A three-state model of the dipole moment μ_z of fluoramine, bounded by hand

Fluoramine, NH₂F, has the mirror plane yz, with z pointing from N to F and the NH₂ bisector tilted by ω from −z towards +y. It has N–H = 1.03 Å, N–F = 1.42 Å, ∠HNH = 104° and ω = 70°. Take the Coulomb Hamiltonian Ĥ of 10 electrons (8 more are frozen) in 8 orbitals: 1a″² 5a′² 6a′² 2a″² 7a′² of Hartree–Fock (RHF) in cc-pVDZ, and the 3 virtual combinations closest to the STO-3G space. A is the dipole moment μ_z, Σqz over all charges q, about the centre of nuclear charge (in D).

Keep only the RHF determinant Φ and the normalized parts 6a′² → 8a′² of ĤΦ and 6a′ → 8a′ of AΦ. In that order, rounding defines a finite model. With rows separated by semicolons, the energy above Φ's, in 0.01 Eh, is
H = [0, 12, 0; 12, 128, 15; 0, 15, 65],
and A = −1.811 + 0.1B, with
B = [0, 0, 33; 0, 48, 33; 33, 33, 24].
Enclose ⟨B⟩ in the lowest eigenvector ψ of H, whose eigenvalue is E₀. Bounds are rounded outwards.

The bounds on s² and 2sΔ, and the second proof's energy U, are rounded up before they are used. Widths and the percentage come from the printed numbers.

Without its first row and column, H has Gershgorin discs that start at 128 − 15 = 113 and 65 − 15 = 50. By interlacing, its second eigenvalue is at least β = 50. The discs of B give −42 ≤ B ≤ 90. A trial vector with mean energy U and variance σ² is within an angle of ψ whose sine s obeys s² ≤ σ²/(σ² + (β − U)²). If B has mean b and variance Δ² in it, splitting ψ along and across it gives b − 2sΔ − s²(b + 42) ≤ ⟨B⟩ ≤ b + 2sΔ + s²(90 − b).

Φ itself has U = b = 0, σ² = 12² = 144 and Δ² = 33² = 1089. So s² ≤ 144/(144 + 50²) ≈ 0.0545, 2sΔ ≤ 15.5, and ⟨B⟩ lies in [−18, 21].

First-order perturbation theory gives (1, −12/128, 0/65), and 20 times that rounds to v = (20, −2, 0). Then v·v = 404, Hv = (−24, −16, −30) and Bv = (0, −96, 594), so U = −448/404 ≈ −1.10891, σ² = 1732/404 − U² ≈ 3.0574, b = 192/404 ≈ 0.475 and Δ² = 362052/404 − b² ≈ 895.9. So s² ≤ 3.0574/(3.0574 + 51.109²) ≈ 0.00117, 2sΔ ≤ 2.05, and ⟨B⟩ lies in [−1.7, 2.7].

Correcting each entry but the first by its residual over H_ii − U gives (20, −2 + 18.2/129.1, 30/66.1), and 5 times that rounds to v = (100, −9, 2). Then v·v = 10085, Hv = (−108, 78, −5) and Bv = (66, −366, 3051), so U = −11512/10085 ≈ −1.141497, σ² = 17773/10085 − U² ≈ 0.45930, b = 15996/10085 ≈ 1.586 and Δ² = 9446913/10085 − b² ≈ 934.2. So s² ≤ 0.45930/(0.45930 + 51.141²) ≈ 0.000176, 2sΔ ≤ 0.811, and ⟨B⟩ lies in [0.7, 2.5].

Correcting each entry but the first by its residual over H_ii − U gives (100, −9 − 67.7/129.1, 2 + 2.7/66.1), and 5 times that rounds to v = (500, −48, 10). Then v·v = 252404, Hv = (−576, 6, −70) and Bv = (330, −1974, 15156), so U = −288988/252404 ≈ −1.1449422, σ² = 336712/252404 − U² ≈ 0.023127, b = 411312/252404 ≈ 1.630 and Δ² = 233709912/252404 − b² ≈ 923.3. So s² ≤ 0.023127/(0.023127 + 51.145²) ≈ 8.85×10⁻⁶, 2sΔ ≤ 0.181, and ⟨B⟩ lies in [1.44, 1.82].

A second proof needs no gap. If H + λB − L is positive, its mean in ψ gives λ⟨B⟩ ≥ L − E₀ ≥ L − U, with U = −1.14494 from the last v. Each L is just under the lowest eigenvalue of H + λB, found numerically, at the best of 12 round λ of each sign. For λ = 0.005 and L = −1.13694 that matrix is [1.13694, 12, 0.165; 12, 129.37694, 15.165; 0.165, 15.165, 66.25694]. Eliminating from the last row up, exactly but shown rounded, leaves [1.136529, 11.962235; 11.962235, 125.905949], and finally 1.136529 − 11.962235²/125.905949 ≈ 6×10⁻⁶. All pivots are positive, so ⟨B⟩ ≥ (−1.13694 + 1.14494)/0.005 = 1.6.

For λ = −0.005 and L = −1.15418 that matrix is [1.15418, 12, −0.165; 12, 128.91418, 14.835; −0.165, 14.835, 66.03418]. Eliminating from the last row up, exactly but shown rounded, leaves [1.153768, 12.037068; 12.037068, 125.581403], and finally 1.153768 − 12.037068²/125.581403 ≈ 6×10⁻⁶. All pivots are positive, so ⟨B⟩ ≤ (−1.15418 + 1.14494)/(−0.005) = 1.848.

The second proof's interval is 1.5 times narrower than the first proof's best. Together they put ⟨B⟩ in [1.6, 1.82], and this model's ⟨A⟩ in [−1.651, −1.629] D. Diagonalization (uncertified) gives E₀ = −1.14519, a second eigenvalue of 61.7 against β = 50, and ⟨B⟩ = 1.724, of whose size the width is 13%. With all ¹A′ states of these orbitals, ⟨A⟩ would be −1.51; the bounds cover neither the truncation nor the rounding.